A wire with two sharp bends

A hard-walled strip of width 1 has mitred corners. Its centre line comes from infinity, turns 120° left at A, runs 1.5, turns 45° left at B, and goes on for ever. Bound the eigenvalues λₙ of −∇² below the continuum's edge π².

Bounds are rounded outwards (lower ones down, upper ones up). Gaps and binding energies come from the printed numbers.

A 60° sector of radius 2 fits into the outer corner at A, out to the inner corner. The first zero of J₃ is below 6.381, so λ₁ ≤ (6.381/2)² ≤ 10.18, too high to show binding.

Let the two leads start 1/4 beyond the first and last inner corners. Cut each lead off. A hard wall at the cut raises the levels. A Robin wall with the coefficient κ = √(t − ε), where t is that lead's threshold, can only lower any level that lies below the energy ε. With ε at the edge, finite elements (Lehmann–Goerisch from below, Ritz from above) bracket the count:

lead kept, in widths | Robin levels ≥ | hard levels ≤ | count | time
0 | 7.415, 10.84 | 8.636, 14.67 | 1 | 0.3 s
1/2 | 7.756, 10.40 | 8.034, 12.38 | 1 | 0.4 s
3/2 | 7.869, 10.11 | 7.894, 10.91 | 1 | 0.5 s

Putting ε at the level gives the lower bound below, and trial tails that decay at the rate κ give the upper one. Binding is the edge minus the upper bound.

n | κ | lower | upper | binding/edge | gap/binding
1 | 1.408 | 7.8803 | 7.8838 | 20.1% | 0.18%

So exactly one level lies below the edge. By the same method, a lone bend has its lowest level in [9.8208, 9.8210] at 45° and [7.9131, 7.9186] at 120°. So by the upper bounds λ₁ binds 1.02 times as strongly as the sharpest bend alone. The table gives the trial probabilities (uncertified).

n | AB | both ends
1 | 48.3% | 51.7%